Testing seven moments of three qubits

X, Y, Z are Pauli matrices. Does any state have these means?
  (a) ⟨X₁⟩ = −0.5, ⟨X₂⟩ = −0.5, ⟨X₃⟩ = 0.9, ⟨X₁X₃⟩ = −0.3, ⟨X₁Z₂⟩ = 0.4, ⟨Z₂X₃⟩ = −0.4, ⟨X₁Z₂X₃⟩ = −0.1
  (b) ⟨X₁⟩ = −0.4, ⟨X₂⟩ = 0.7, ⟨X₃⟩ = 0.8, ⟨X₁X₃⟩ = −0.3, ⟨X₁Z₂⟩ = 0.2, ⟨Z₂X₃⟩ = 0.2, ⟨X₁Z₂X₃⟩ = 0.5
  (c) ⟨X₁⟩ = −0.1, ⟨X₂⟩ = 0.1, ⟨X₃⟩ = 0.4, ⟨X₁X₃⟩ = −0.3, ⟨X₁Z₂⟩ = 0.1, ⟨Z₂X₃⟩ = −0.4, ⟨X₁Z₂X₃⟩ = 0.5
  (d) ⟨X₁⟩ = 1, ⟨X₂⟩ = 0.1, ⟨X₃⟩ = 0.4, ⟨X₁X₃⟩ = 0.5, ⟨X₁Z₂⟩ = −0.2, ⟨Z₂X₃⟩ = −0.6, ⟨X₁Z₂X₃⟩ = −0.1

(a) For A = x₁ + x₂·X₁Z₂ + x₃·iX₁Y₂ + x₄·X₃ + x₅·X₁X₃ with real x, every state has ⟨A†A⟩ = xᵀMx ≥ 0. Here Mᵢⱼ is the real part of ⟨Oᵢ†Oⱼ⟩, for the operators O in A:
  M₁₁ = 1; M₁₂ = ⟨X₁Z₂⟩; M₁₃ = 0; M₁₄ = ⟨X₃⟩; M₁₅ = ⟨X₁X₃⟩
  M₂₂ = 1; M₂₃ = ⟨X₂⟩; M₂₄ = ⟨X₁Z₂X₃⟩; M₂₅ = ⟨Z₂X₃⟩
  M₃₃ = 1; M₃₄ = 0; M₃₅ = 0
  M₄₄ = 1; M₄₅ = ⟨X₁⟩
  M₅₅ = 1
With the given numbers, M = [[1, 0.4, 0, 0.9, −0.3], [0.4, 1, −0.5, −0.1, −0.4], [0, −0.5, 1, 0, 0], [0.9, −0.1, 0, 1, −0.5], [−0.3, −0.4, 0, −0.5, 1]]. No principal 2 × 2 minor is negative. Completing squares,
  10xᵀMx = (5/2)(−x₂ + 2x₃)² + (1/10)(10x₁ + 4x₂ + 9x₄ − 3x₅)² + (1/190)(−46x₂ + 19x₄ − 23x₅)² + (3/760)(−53x₂ + 40x₅)² − (653/40)x₂².

The squared forms are independent, so a negative coefficient makes xᵀMx negative for some x, and no state has these means. For example, A = 2 − X₁Z₂ − iX₁Y₂ − 2X₃ − X₁X₃ demands 11 − 4⟨X₁Z₂⟩ − 8⟨X₃⟩ − 4⟨X₁X₃⟩ + 2⟨X₂⟩ + 4⟨X₁Z₂X₃⟩ + 2⟨Z₂X₃⟩ + 4⟨X₁⟩ ≥ 0, but 11 − 4·0.4 − 8·0.9 − 4·(−0.3) + 2·(−0.5) + 4·(−0.1) + 2·(−0.4) + 4·(−0.5) = −0.8.

(b) With the given numbers, M = [[1, 0.2, 0, 0.8, −0.3], [0.2, 1, 0.7, 0.5, 0.2], [0, 0.7, 1, 0, 0], [0.8, 0.5, 0, 1, −0.4], [−0.3, 0.2, 0, −0.4, 1]]. Completing squares,
  10xᵀMx = (1/10)(7x₂ + 10x₃)² + (1/10)(10x₁ + 2x₂ + 8x₄ − 3x₅)² + (1/90)(17x₂ + 18x₄ − 8x₅)² + (1/3015)(67x₂ + 185x₅)² − (397/134)x₅².

No state has these means: A = 2 + 3X₁Z₂ − 2iX₁Y₂ − 4X₃ − 2X₁X₃ demands 37 + 12⟨X₁Z₂⟩ − 16⟨X₃⟩ − 8⟨X₁X₃⟩ − 12⟨X₂⟩ − 24⟨X₁Z₂X₃⟩ − 12⟨Z₂X₃⟩ + 16⟨X₁⟩ ≥ 0, but 37 + 12·0.2 − 16·0.8 − 8·(−0.3) − 12·0.7 − 24·0.5 − 12·0.2 + 16·(−0.4) = −0.2.

(c) With the given numbers, M = [[1, 0.1, 0, 0.4, −0.3], [0.1, 1, 0.1, 0.5, −0.4], [0, 0.1, 1, 0, 0], [0.4, 0.5, 0, 1, −0.1], [−0.3, −0.4, 0, −0.1, 1]]. Completing squares,
  10xᵀMx = (1/10)(x₂ + 10x₃)² + (1/10)(10x₁ + x₂ + 4x₄ − 3x₅)² + (1/210)(23x₂ + 42x₄ + x₅)² + (1/4011)(−80x₂ + 191x₅)² + (10859/1910)x₂².

No square has a negative coefficient, which proves nothing by itself. But the means are those of |↑↑↓⟩ + 4|↑↓↑⟩ + |↑↓↓⟩ + |↓↑↑⟩ − |↓↓↓⟩ (with Z = 1 on ↑), of squared norm 20.

(d) With the given numbers, M = [[1, −0.2, 0, 0.4, 0.5], [−0.2, 1, 0.1, −0.1, −0.6], [0, 0.1, 1, 0, 0], [0.4, −0.1, 0, 1, 1], [0.5, −0.6, 0, 1, 1]]. Completing squares,
  10xᵀMx = (1/10)(x₂ + 10x₃)² + (1/10)(10x₁ − 2x₂ + 4x₄ + 5x₅)² + (1/30)(−10x₂ + 16x₄ + 15x₅)² + (1/5550)(185x₂ + 154x₄)² − (4076/925)x₄².

No state has these means: A = X₁Z₂ − X₃ + 2X₁X₃ demands 6 − 2⟨X₁Z₂X₃⟩ + 4⟨Z₂X₃⟩ − 4⟨X₁⟩ ≥ 0, but 6 − 2·(−0.1) + 4·(−0.6) − 4 = −0.2.